Three strictly correlated electrons in a dot of 9 squares

In the continuous plane, the density ρ is constant on unit squares, listed with their lowest corners: A (2,0) 0.25, B (1,1) 0.4, C (2,1) 0.5, D (0,2) 0.15, E (1,2) 0.15, F (2,2) 0.25, G (3,2) 0.4, H (4,2) 0.5, J (0,3) 0.4. Pairs at distance d repel with w = 1/d. V is the least mean repulsion of any plan, a joint distribution of the 3 positions with density ρ.

Bounds on V are rounded outwards (lower ones down, upper ones up). Gaps come from the printed numbers.

With ∫rρ = (7.25, 6.5) and ∫r²ρ = 39.20, the mean d² of a pair is at most (39.20 − 94.81/3) ≈ 7.60, which would need a fixed centre of mass. As w is falling and convex in d², V ≥ 1.088.

A plan on cell centres becomes a continuous one, with the same distances, when all particles slide together across their cells. This one gives V ≤ 1.366:
probability | cells | d² | repulsion, rounded
0.15 | ABG | 2, 5, 5 | 0.707 + 0.447 + 0.447 = 1.601
0.1 | AFJ | 4, 13, 5 | 0.500 + 0.277 + 0.447 = 1.224
0.15 | BFH | 2, 10, 4 | 0.707 + 0.316 + 0.500 = 1.523
0.1 | BGJ | 5, 5, 10 | 0.447 + 0.447 + 0.316 = 1.210
0.15 | CDH | 5, 5, 16 | 0.447 + 0.447 + 0.250 = 1.144
0.15 | CEH | 2, 5, 9 | 0.707 + 0.447 + 0.333 = 1.487
0.15 | CGJ | 2, 8, 10 | 0.707 + 0.354 + 0.316 = 1.377
0.05 | CHJ | 5, 8, 17 | 0.447 + 0.354 + 0.243 = 1.044

For a lower bound, take any plan and round each coordinate up or down at random, independently and without bias, to a mesh of spacing h. That adds a variance of h²/6 on average, so if w″ ≤ κ the repulsion rises by at most κh²/6 for each pair and axis, or κh² in all. Lowering 1/d to (3c² − d²)/(2c³) for d < c makes κ = 2/c³. Whatever the plan, each cell's weight goes equally to its corners, giving node occupations m. So for any potential u on the nodes, the rounded plan costs at least the mesh bound, Σmu + min(repulsion − Σu), minimized over all their configurations. For h = 1 and c = 2.5, with an optimal u rounded:
y = 0, x = 2, 3: m = 0.0625, 0.0625; u = 0.174, 0.162
y = 1, x = 1, 2, 3: m = 0.1, 0.2875, 0.1875; u = 0.276, 0.382, 0.373
y = 2, x = 0, 1, 2, 3, 4, 5: m = 0.0375, 0.175, 0.325, 0.2875, 0.225, 0.125; u = 0.1, 0.332, 0.453, 0.447, 0.298, 0.1
y = 3, x = 0, 1, 2, 3, 4, 5: m = 0.1375, 0.175, 0.1, 0.1625, 0.225, 0.125; u = 0.078, 0.253, 0.362, 0.371, 0.23, 0.065
y = 4, x = 0, 1: m = 0.1, 0.1; u = 0, 0.093
Rounded down, Σmu is 0.8661 and the minimum is 0.2599, with particles at (1, 1), (4, 2) and (1, 4).

Finer meshes, with upper bounds from sliding plans across cells of side h (the best of which stands for V in gap/V), give
h | nodes | c | mesh bound | κh², rounded up | V ≥ | V ≤ | gap/V | time
1 | 19 | 2.5 | 1.126 | 0.128 | 0.998 | 1.366 | 29% | 0.01 s
1/2 | 55 | 2.1 | 1.209 | 0.054 | 1.155 | 1.279 | 9.8% | 0.04 s
1/3 | 109 | 2 | 1.226 | 0.028 | 1.198 | 1.267 | 5.5% | 0.2 s
1/4 | 181 | 1.9 | 1.238 | 0.019 | 1.219 | 1.263 | 3.5% | 0.9 s
1/6 | 379 | 1.8 | 1.2480 | 0.0096 | 1.2384 | 1.2596 | 1.7% | 8 s

Averages over the finest plan (uncertified):
one electron in | the others' centre | nearest neighbour
A, around (2.5, 0.5) | (2.5, 2.5) | 2.0
B, around (1.5, 1.5) | (2.9, 2.5) | 1.8
C, around (2.5, 1.5) | (2.4, 2.7) | 1.9
D, around (0.5, 2.5) | (3.2, 2.0) | 2.3
E, around (1.5, 2.5) | (3.4, 1.9) | 2.0
F, around (2.5, 2.5) | (2.5, 1.7) | 1.8
G, around (3.5, 2.5) | (1.5, 2.1) | 1.9
H, around (4.5, 2.5) | (1.8, 1.9) | 2.2
J, around (0.5, 3.5) | (2.8, 1.9) | 2.6